H⁻ in a trap: a two-sided bound from Temple's inequality, and the terms that raise the lower bound

Electrons 1 and 2 move around a fixed nucleus of charge 1. Their distances from it are a and b, and from each other u, and ∇ acts on the coordinates of both. A harmonic trap of frequency 1 pulls both towards the nucleus. E is the ground-state energy. In atomic units
  H = −∇²/2 + V, with V = −1/a − 1/b + 1/u + a²/2 + b²/2.
The task is to bound E from both sides, without a basis set. Proved bounds are rounded outwards at each step, starting from unrounded values. The window and the final percentages come from the printed energies, and a number after “at most” is rounded up.

Use Hylleraas's coordinates s = a + b, t = a − b and u. Let p = ab, and let c = (a² + b² − u²)/(2ab) be the cosine of the angle at the nucleus. So V = 1/u − s/p + s²/4 + t²/4, and the configurations are |t| ≤ u ≤ s. The lowest state is unique and has no nodes, so it is a function of s, t and u that is even in t. With Δ = ∇²,
  |∇s|² = 2, |∇t|² = 2, |∇u|² = 2, ∇s·∇t = 0, ∇s·∇u = s(1 − c)/u, ∇t·∇u = t(1 + c)/u, Δs = 2s/p, Δt = −2t/p, Δu = 4/u.

Let E₁ be the next level among states of this form, or the start of their continuum if there is none. On these states (H − E)(H − E₁) ≥ 0, as no level lies between. For a trial state with mean ⟨H⟩ < E₁ and variance σ² = ⟨H²⟩ − ⟨H⟩², that gives
  ⟨H⟩ − σ²/(E₁ − ⟨H⟩) ≤ E ≤ ⟨H⟩ (Temple's inequality).
E₁ may be replaced by a proved lower bound that is still above ⟨H⟩, but not by a variational estimate, which is too high. So first bound E₁ from below.

Leaving out the nonnegative term 1/u can only lower each level. Share the kinetic energy between K = −κ∇²/2 − 1/a − 1/b and L = −η²∇²/2 + a²/2 + b²/2, with κ + η² = 1.
Take K first. The two particles then move independently in hydrogen-like orbitals of energy −1/(2κn²), and the two lowest states of this symmetry are 1s² and 1s2s. So its two lowest levels are at least K₀ = −1/κ and K₁ = −5/(8κ).
Now take L. This is an oscillator of frequency η in six dimensions, in which the two lowest states of this symmetry have 0 and 2 quanta. So its two lowest levels are at least L₀ = 3η and L₁ = 5η.
By Weyl's inequality, E₁ is at least K₁ + L₀ and at least K₀ + L₁. Scan η from 0 to 0.95 in steps of 0.05. Some of the results, including the best, are:
  η | K₁ + L₀ | K₀ + L₁
  0 | −0.63 | −1.00
  0.3 | 0.21 | 0.40
  0.6 | 0.82 | 1.43
  0.9 | −0.59 | −0.77
  0.7 | 0.87 | 1.53
The best is η = 0.7, which proves E₁ ≥ 1.53.

So use E₁ ≥ 1.53. Now take ψ = P exp(−S). For any function g,
  H(g exp(−S)) = (Wg + ∇S·∇g − Δg/2) exp(−S), with W = V + ΔS/2 − |∇S|²/2.
The variance is the mean square of Hψ/ψ − ⟨H⟩, the deviation of the local energy. Each round shows how much of it lies in a few regions, but chooses its term by scanning a fixed list of 29 terms for P and 4 for S. A constant in a denominator is tried at two values, and the better is used. Terms are ranked by the lower bound that they give. The best term, one of the next four, the one with the lowest ⟨H⟩ and a few drawn at random are shortlisted and optimized more thoroughly, and the best of them is kept. A large variational calculation, which is no part of the proof, is done first to set the regions and the constants, to measure gains and to judge when to stop.
The tables below are only computed. Those of the shortlists use unrounded values, and leave out near-ties with the best. For each state that is kept, P is optimized again after S is rounded, and ⟨H⟩ and σ² are enclosed by quadrature with rigorous error bounds.

Start with S = 1.52s and P = 1. The local energy is
  W = 1/u − 2.3104 + 0.52s/p + 0.25s² + 0.25t²,
so its mean and variance follow from those of its terms, which are shown rounded:
  term | mean | covariances with the terms so far
  1/u | 0.95000 | 0.6378
  s/p | 3.0400 | 0.578, 4.621
  s² | 4.5447 | −1.234, −3.947, 14.75
  t² | 0.6492 | −0.2467, 0.000, 2.108, 1.265
Then ⟨H⟩ ≈ 1.51888 and σ² ≤ 1.99. Temple's correction is at most 1.99/0.0111 ≤ 180, which proves −179 ≤ E ≤ 1.5189.

Round 1. Of six regions, which may overlap, those with the most variance are:
  region | probability | share of σ² | mean deviation there
  u < 0.6 | 10% | 40% | 1.7
  min(a, b) < 0.3 | 13% | 54% | 1.8
  s < 1 | 9% | 42% | 1.9
With S = αs, some shortlisted terms for P have these values of ∇S·∇g − Δg/2:
  g = s²t²: −2s² − 2t² + 4αst²
  g = 1/(3 + s): s/(p(3 + s)²) − 2α/(3 + s)² − 2/(3 + s)³
  g = s³: −6s − 3s³/p + 6αs²
  g = su²: 2s(c − 4) − su²/p + 2αs²(1 − c) + 2αu²
With all the parameters optimized again for each shortlisted term:
  term | its coefficient | ⟨H⟩ | σ² | lower bound
  s²t² in P | −0.0034 | 1.481 | 1.74 | −34.2
  1/(3 + s) in P | −2.8 | 1.427 | 1.05 | −8.7
  s² + t² in S | 0.14 | 1.351 | 0.472 | −1.28
  s³ in P | −0.0058 | 1.458 | 1.41 | −18.2
  su² in P | −0.0081 | 1.480 | 1.52 | −28.9
Keep s² + t² in S. Rounded, S = 0.86s + 0.14(s² + t²) and P = 1.
Then ⟨H⟩ ≈ 1.3508 and σ² ≤ 0.472. Temple's correction is at most 0.472/0.179 ≤ 2.64, which proves −1.29 ≤ E ≤ 1.351.

Round 2. Of six regions, which may overlap, those with the most variance are:
  region | probability | share of σ² | mean deviation there
  u < 0.6 | 8% | 76% | 1.3
  s < 1 | 6% | 28% | 0.4
  c > 0.8 | 10% | 72% | 1.0
With S = αs + β(s² + t²), some shortlisted terms for P have these values of ∇S·∇g − Δg/2:
  g = t²u/s²: −2t²(1 + 2c)/(s²u) − 2u/s² − 6t²u/s⁴ + 4t²u/(s²p) + αt²(1 − c)/(su) − 4αt²u/s³ + 2βt⁴(1 + c)/(s²u) + 2βt²(1 − c)/u
  g = u: −2/u + αs(1 − c)/u + 2βs²(1 − c)/u + 2βt²(1 + c)/u
  g = u³: −12u + 3αsu(1 − c) + 6βs²u(1 − c) + 6βt²u(1 + c)
  g = su: s(c − 3)/u − su/p + αs²(1 − c)/u + 2αu + 2βs³(1 − c)/u + 2βst²(1 + c)/u + 4βsu
  g = u⁴: −20u² + 4αsu²(1 − c) + 8βs²u²(1 − c) + 8βt²u²(1 + c)
With all the parameters optimized again for each shortlisted term:
  term | its coefficient | ⟨H⟩ | σ² | lower bound
  u² in S | −0.068 | 1.3330 | 0.378 | −0.59
  t²u/s² in P | 0.15 | 1.3400 | 0.395 | −0.74
  u in P | 0.44 | 1.3084 | 0.0203 | 1.217
  u³ in P | 0.012 | 1.3441 | 0.471 | −1.19
  u/(3 + s) in P | 1.8 | 1.3075 | 0.0221 | 1.208
  su in P | 0.35 | 1.3187 | 0.121 | 0.745
  u⁴ in P | no gain (meaning under about 1% of what is left to gain)
Keep u in P, although u/(3 + s) in P gives a lower ⟨H⟩. Rounded, S = 0.95s + 0.17(s² + t²) and P = 1 + 0.45u.
Then ⟨H⟩ ≈ 1.30853 and σ² ≤ 0.0205. Temple's correction is at most 0.0205/0.221 ≤ 0.0928, which proves 1.2157 ≤ E ≤ 1.3086.

Round 3. Of six regions, which may overlap, those with the most variance are:
  region | probability | share of σ² | mean deviation there
  min(a, b) < 0.3 | 9% | 26% | 0.01
  s < 1 | 6% | 22% | 0.17
  c > 0.8 | 7% | 21% | −0.19
With S = αs + β(s² + t²), some shortlisted terms for P have these values of ∇S·∇g − Δg/2:
  g = st²: −2s + st²/p + 2αt² + 12βst²
  g = s³: −6s − 3s³/p + 6αs² + 12βs³
  g = t²/s: −2/s − 2t²/s³ + 3t²/(sp) − 2αt²/s² + 4βt²/s
  g = t²/u: 2t²(1 + c)/u³ − 2/u + 2t²/(up) − αst²(1 − c)/u³ − 2βs²t²(1 − c)/u³ − 2βt⁴(1 + c)/u³ + 8βt²/u
With all the parameters optimized again for each shortlisted term:
  term | its coefficient | ⟨H⟩ | σ² | lower bound
  st² in P | no gain
  s³ in P | −0.0027 | 1.3084 | 0.0200 | 1.218
  u⁴ in P | −0.0030 | 1.3073 | 0.0167 | 1.232
  t²/s in P | 0.091 | 1.3062 | 0.00895 | 1.266
  t²/u in P | 0.063 | 1.3066 | 0.0106 | 1.259
Keep t²/s in P. Rounded, S = 0.83s + 0.193(s² + t²) and P = 1 + 0.41u + 0.09t²/s.
Then ⟨H⟩ ≈ 1.30614 and σ² ≤ 0.00898. Temple's correction is at most 0.00898/0.223 ≤ 0.0403, which proves 1.2658 ≤ E ≤ 1.3062.

Round 4. Of six regions, which may overlap, those with the most variance are:
  region | probability | share of σ² | mean deviation there
  u < 0.6 | 6% | 37% | −0.04
  min(a, b) < 0.3 | 9% | 23% | −0.04
  c > 0.8 | 7% | 39% | −0.08
With S = αs + β(s² + t²), some shortlisted terms for P have these values of ∇S·∇g − Δg/2:
  g = 1/(1 + s): s/(p(1 + s)²) − 2α/(1 + s)² − 4βs/(1 + s)² − 2/(1 + s)³
  g = u²/s: −2(2 + c)/s − 2u²/s³ + u²/(sp) + 2α(1 − c) − 2αu²/s² + 4βs(1 − c) + 4βt²(1 + c)/s − 4βu²/s
With all the parameters optimized again for each shortlisted term:
  term | its coefficient | ⟨H⟩ | σ² | lower bound
  1/(1 + s) in P | 0.11 | 1.30617 | 0.00856 | 1.2679
  st² in P | −0.0063 | 1.30615 | 0.00869 | 1.2673
  u²/s in P | −0.085 | 1.30547 | 0.00381 | 1.2885
  u/(3 + u) in P | 0.82 | 1.30549 | 0.00464 | 1.2848
  u in S | 0.10 | 1.30550 | 0.00472 | 1.2845
Keep u²/s in P. Rounded, S = 0.84s + 0.192(s² + t²) and P = 1 + 0.48u + 0.11t²/s − 0.085u²/s.
Then ⟨H⟩ ≈ 1.30549 and σ² ≤ 0.00386. Temple's correction is at most 0.00386/0.224 ≤ 0.0173, which proves 1.2881 ≤ E ≤ 1.3055.

Round 5. Of six regions, which may overlap, those with the most variance are:
  region | probability | share of σ² | mean deviation there
  u < 0.6 | 6% | 32% | within ±0.005
  min(a, b) < 0.3 | 9% | 31% | −0.01
  s < 1 | 5% | 30% | −0.01
With S = αs + β(s² + t²), some shortlisted terms for P have these values of ∇S·∇g − Δg/2:
  g = st⁴: −12st² + 3st⁴/p + 2αt⁴ + 20βst⁴
  g = s²: −2 − 2s²/p + 4αs + 8βs²
  g = s²t²: −2s² − 2t² + 4αst² + 16βs²t²
With all the parameters optimized again for each shortlisted term:
  term | its coefficient | ⟨H⟩ | σ² | lower bound
  u³ in P | −0.0036 | 1.30542 | 0.00356 | 1.2896
  st² in P | −0.0093 | 1.30534 | 0.00324 | 1.2909
  st⁴ in P | −0.00055 | 1.30543 | 0.00373 | 1.2888
  s² in P | 0.022 | 1.30525 | 0.00300 | 1.2919
  u⁴ in P | −0.00087 | 1.30543 | 0.00358 | 1.2895
  s²t² in P | −0.0048 | 1.30529 | 0.00265 | 1.2935
Keep s²t² in P, although s² in P gives a lower ⟨H⟩. Rounded, S = 0.85s + 0.187(s² + t²) and P = 1 + 0.49u + 0.11t²/s − 0.09u²/s − 0.005s²t².
Then ⟨H⟩ ≈ 1.30527 and σ² ≤ 0.00269. Temple's correction is at most 0.00269/0.224 ≤ 0.0121, which proves 1.2931 ≤ E ≤ 1.3053.

Round 6. Of six regions, which may overlap, those with the most variance are:
  region | probability | share of σ² | mean deviation there
  u < 0.6 | 6% | 39% | −0.01
  min(a, b) < 0.3 | 9% | 41% | −0.02
  s < 1 | 5% | 42% | −0.02
With S = αs + β(s² + t²), some shortlisted terms for P have these values of ∇S·∇g − Δg/2:
  g = su²: 2s(c − 4) − su²/p + 2αs²(1 − c) + 2αu² + 4βs³(1 − c) + 4βst²(1 + c) + 4βsu²
  g = t⁴u: −2t⁴(3 + 2c)/u − 12t²u + 4t⁴u/p + αst⁴(1 − c)/u + 2βs²t⁴(1 − c)/u + 2βt⁶(1 + c)/u + 16βt⁴u
  g = s²u: 2s²(c − 2)/u − 2u − 2s²u/p + αs³(1 − c)/u + 4αsu + 2βs⁴(1 − c)/u + 2βs²t²(1 + c)/u + 8βs²u
With all the parameters optimized again for each shortlisted term:
  term | its coefficient | ⟨H⟩ | σ² | lower bound
  su² in P | −0.0065 | 1.30515 | 0.00190 | 1.2967
  t⁴u in P | no gain
  s²u in P | −0.0064 | 1.30513 | 0.00199 | 1.2963
  s³ in P | no gain
Keep su² in P, although s²u in P gives a lower ⟨H⟩. Rounded, S = 0.87s + 0.177(s² + t²) and P = 1 + 0.49u + 0.09t²/s − 0.08u²/s − 0.005s²t² − 0.007su².
Then ⟨H⟩ ≈ 1.305171 and σ² ≤ 0.00194. Temple's correction is at most 0.00194/0.224 ≤ 0.00867, which proves 1.29650 ≤ E ≤ 1.30518.
Only six rounds were planned, so stop here.

The window is 0.0087 wide. The large variational calculation gives E ≈ 1.30497 and E₁ ≤ 3.5 (computed). So 98% of the window lies below E, and a better bound on E₁ could cut Temple's correction by at most 90%.